Three lower bounds compared for a hindered plane rotor

(a) A plane rotor has H = −d²/dθ² + V with V = −(1/5) cos 2θ + (1/2) cos 3θ, on 2π-periodic functions and in units of its rotational constant. E₀ is its lowest energy among states odd in θ. Bound E₀ by a solvable potential, by a factorization and by Temple's inequality.
(b) As in (a), with V = −(1/5) cos 2θ + cos 3θ.

Bounds are rounded outwards (lower ones down, upper ones up), and energy variances are rounded up. Gaps, percentages and ratios of misses come from the rounded numbers as printed.

(a) Writing ψ = f(θ) sin θ turns H into −∇² + V on f, where ∇²f = f″ + 2f′ cot θ, with weight sin²θ, and V gains the constant 1. With c = cos θ ∈ [−1, 1] and the constant 1 included, V = 2c³ − 2c²/5 − 3c/2 + 6/5.

Without V, level n is n(n + 2). Since
  V − 3/10 = 2c³ − 2c²/5 − 3c/2 + 9/10 = (c + 1)[2(c − 3/5)² + 9/50] ≥ 0
min–max gives E₀ ≥ 3/10.

For real W(θ), integrating ‖f′ + Wf‖² by parts gives H = A†A + U, with A = d/dθ + W and U = V + div W − W², where div W = W′ + 2W cot θ. As A†A ≥ 0, E₀ ≥ inf U, and a number lies under U if the difference can be written with no negative term. With W = (bc² + a) sin θ, U = b²c⁶ + (2ab − b²)c⁴ + (5b + 2)c³ + (a² − 2ab − 2/5)c² + (3a − 2b − 3/2)c + 6/5 − a², and inf U is largest near a = 0.159 and b = −0.326. For W = (1/6 − c²/3) sin θ,
  div W = 7c/6 − 5c³/3 and W² = −c⁶/9 + 2c⁴/9 − 5c²/36 + 1/36
  U = c⁶/9 − 2c⁴/9 + c³/3 − 47c²/180 − c/3 + 211/180
  U − 4/5 = (c + 1)(1 − c)[(1 − c)[(1/9)c²(c + 1) + 1/3] + 7/180] ≥ 0
so E₀ ≥ 4/5 = 0.8.

Let E₁ be the next level in this sector. Without V, level n is n(n + 2). Since
  V − 3/10 = 2c³ − 2c²/5 − 3c/2 + 9/10 = (c + 1)[2(c − 3/5)² + 9/50] ≥ 0
min–max gives E₁ ≥ 3 + 3/10. If E₁ ≥ ρ, then (H − E₀)(H − ρ) ≥ 0, so a state of mean energy η < ρ and variance σ² gives Temple's bounds η − σ²/(ρ − η) ≤ E₀ ≤ η.

For f = 1 + c/3, (H − 1)f = 2c⁴/3 + 28c³/15 − 9c²/10 − 13c/30 + 1/5. Averaging over the normalized measure, ⟨cⁿ⁺²⟩/⟨cⁿ⟩ = (n + 1)/(n + 4) and odd moments vanish, so ⟨c²⟩ = 1/4, ⟨c⁴⟩ = 1/8, ⟨c⁶⟩ = 5/64 and ⟨c⁸⟩ = 7/128. Then
  ‖f‖² = ⟨c²/9 + 2c/3 + 1⟩ = 1/36 + 1 = 37/36
  (f, (H − 1)f) = ⟨2c⁵/9 + 58c⁴/45 + 47c³/30 − 47c²/45 − 11c/30 + 1/5⟩ = 29/180 − 47/180 + 1/5 = 1/10
  ‖(H − 1)f‖² = ⟨4c⁸/9 + 112c⁷/45 + 514c⁶/225 − 886c⁵/225 − 487c⁴/900 + 229c³/150 − 31c²/180 − 13c/75 + 1/25⟩ = 7/288 + 257/1440 − 487/7200 − 31/720 + 1/25 = 317/2400
so η = 1 + (1/10)/(37/36) = 203/185 and σ² = (317/2400)/(37/36) − (18/185)² < 0.12. Thus E₀ ≥ 203/185 − 0.12/(33/10 − 203/185) > 1.042.

So 1.042 ≤ E₀ ≤ 1.098, a gap of 3.2% of the height above the bottom of the well (1.77). Numerically (uncertified) E₀ ≈ 1.0735. On the same scale the lower bounds 0.300, 0.800 and 1.042 miss it by 44%, 15% and 1.8%, and the upper by 1.4%. Here Temple's inequality comes 0.2735/0.0315 ≈ 8.7 times closer than the factorization.

(b) With c = cos θ ∈ [−1, 1] and the constant 1 included, V = 4c³ − 2c²/5 − 3c + 6/5.

Without V, level n is n(n + 2). Since
  V + 1/5 = 4c³ − 2c²/5 − 3c + 7/5 = (c + 1)[4(c − 11/20)² + 19/100] ≥ 0
min–max gives E₀ ≥ −1/5.

With W = (bc² + a) sin θ, U = b²c⁶ + (2ab − b²)c⁴ + (5b + 4)c³ + (a² − 2ab − 2/5)c² + (3a − 2b − 3)c + 6/5 − a², and inf U is largest near a = 0.409 and b = −0.742. For W = (1/2 − 5c²/6) sin θ,
  div W = 19c/6 − 25c³/6 and W² = −25c⁶/36 + 55c⁴/36 − 13c²/12 + 1/4
  U = 25c⁶/36 − 55c⁴/36 − c³/6 + 41c²/60 + c/6 + 19/20
  U − 4/5 = (c + 1)(1 − c)[(5/108)(c + 9/5)² + (25/36)c²(c + 1)(1 − c) + 5c²/54] ≥ 0
so E₀ ≥ 4/5 = 0.8.

Without V, level n is n(n + 2). Since
  V + 1/5 = 4c³ − 2c²/5 − 3c + 7/5 = (c + 1)[4(c − 11/20)² + 19/100] ≥ 0
min–max gives E₁ ≥ 3 − 1/5 = 14/5.

For f = 1 + c/2, (H − 1)f = 2c⁴ + 19c³/5 − 19c²/10 − 7c/5 + 1/5. Averaging over the normalized measure, ⟨cⁿ⁺²⟩/⟨cⁿ⟩ = (n + 1)/(n + 4) and odd moments vanish, so ⟨c²⟩ = 1/4, ⟨c⁴⟩ = 1/8, ⟨c⁶⟩ = 5/64 and ⟨c⁸⟩ = 7/128. Then
  ‖f‖² = ⟨c²/4 + c + 1⟩ = 1/16 + 1 = 17/16
  (f, (H − 1)f) = ⟨c⁵ + 39c⁴/10 + 57c³/20 − 13c²/5 − 13c/10 + 1/5⟩ = 39/80 − 13/20 + 1/5 = 3/80
  ‖(H − 1)f‖² = ⟨4c⁸ + 76c⁷/5 + 171c⁶/25 − 501c⁵/25 − 623c⁴/100 + 171c³/25 + 6c²/5 − 14c/25 + 1/25⟩ = 7/32 + 171/320 − 623/800 + 3/10 + 1/25 = 503/1600
so η = 1 + (3/80)/(17/16) = 88/85 and σ² = (503/1600)/(17/16) − (3/85)² = 1703/5780. Thus E₀ ≥ 88/85 − (1703/5780)/(14/5 − 88/85) = 521/600 > 0.868.

So 0.868 ≤ E₀ ≤ 1.036, a gap of 7.6% of the height above the bottom of the well (2.20). Numerically (uncertified) E₀ ≈ 0.9996. On the same scale the lower bounds −0.200, 0.800 and 0.868 miss it by 55%, 9.1% and 6.0%, and the upper by 1.7%. Here Temple's inequality comes 0.1996/0.1316 ≈ 1.5 times closer than the factorization.